Sums of squares for the O'Brien–Fendley chain

Each site n ∈ ℤ has a spin ½, with Pauli matrices Xₙ, Yₙ, Zₙ, and

H = Σₙ [−XₙXₙ₊₁ − Zₙ − 0.25 (ZₙXₙ₊₁Xₙ₊₂ + XₙXₙ₊₁Zₙ₊₂)].

Bound the ground-state energy per site, e, by writing H as a constant plus squares.

Bounds are rounded outwards (lower ones down, upper ones up), but values after ≈ are rounded to the nearest. Gaps come from the printed numbers.

Term by term, e ≥ −2.5. Anticommuting terms do better, with a term shared among its translates where that helps: (−X₁X₂ − 0.25Z₁X₂X₃ − Z₂)² = 2.0625 and (−(1/12)X₁X₂Z₃ − (1/12)X₂X₃Z₄ − (1/12)X₃X₄Z₅)² = 1/48, so e ≥ −√2.0625 − √(1/48) ≥ −1.581.

A square A†A has a nonnegative mean, and a Pauli string's lies in [−1, 1]. Write ≃ for equality once summed over translates.
A = 3 − 2Z₂ − 2X₁X₂ − Z₁X₂X₃ has A†A = 18 − 12Z₂ − 12X₁X₂ − 6Z₁X₂X₃ ≃ 18 − 12Z₁ − 12X₁X₂ − 6Z₁X₂X₃.
B = 3 − 2Z₂ − 2X₂X₃ − X₁X₂Z₃ has B†B = 18 − 12Z₂ − 12X₂X₃ − 6X₁X₂Z₃ ≃ 18 − 12Z₁ − 12X₁X₂ − 6X₁X₂Z₃.
The summand of H is then ≃ (1/24) A†A + (1/24) B†B − 3/2, so e ≥ −3/2 ≈ −1.5000.

Matrix-product states of bond dimension χ give e ≤ −1.457 (χ = 2), −1.4616 (χ = 4), −1.4617 (χ = 8) and −1.4618 (χ = 16 to 32). From its unrounded means, the best has ⟨A†A⟩ = 0.458 and ⟨B†B⟩ = 0.458. With their weights these contribute 0.0191 + 0.0191 = 0.0382, which up to rounding is its excess over −3/2. The best product state found has −1.4397, which puts the correlation energy at about 0.0221. Gaps to −1.4618 below are fractions of that.

A semidefinite program finds the best squares built from all strings, of limited length, in a window of sites, with leftover terms of H bounded by their size:

most factors | most sites spanned | window | strings | e ≥ | gap | time
1 | 1 | 4 | 13 | −1.832 | 17× | 0.01 s
1 | 1 | 12 | 37 | −1.811 | 16× | 0.02 s
2 | 2 | 4 | 40 | −1.496 | 155% | 0.02 s
2 | 2 | 10 | 112 | −1.479 | 78% | 0.1 s
2 | 3 | 6 | 100 | −1.477 | 69% | 0.09 s
3 | 3 | 4 | 112 | −1.496 | 155% | 0.06 s
3 | 3 | 6 | 208 | −1.476 | 64% | 0.4 s
2 | 3 | 10 | 184 | −1.4698 | 36% | 0.4 s
3 | 3 | 8 | 304 | −1.4699 | 37% | 3 s
3 | 4 | 6 | 397 | −1.476 | 64% | 3 s

So −1.4698 ≤ e ≤ −1.4618. The lower bound comes from the row (2, 3, 10), by a separate certificate that is not printed. The row (2, 3, 10) falls from −1.4698 to −1.4718 when the squares may not use XₙXₙ₊₂ anywhere, −1.4715 without XₙXₙ₊₁, −1.4709 without XₙYₙ₊₁, −1.4709 without YₙXₙ₊₁, −1.4704 without YₙYₙ₊₁, −1.4702 without Xₙ, −1.4702 without Yₙ and −1.4700 without Zₙ. Other strings, which it uses no more than these, were not tested.

uncertified mean | best row's optimum | trial state
XₙXₙ₊₁ | 0.639 | 0.633
Zₙ | 0.634 | 0.633
ZₙXₙ₊₁Xₙ₊₂ | 0.395 | 0.392
XₙXₙ₊₁Zₙ₊₂ | 0.395 | 0.392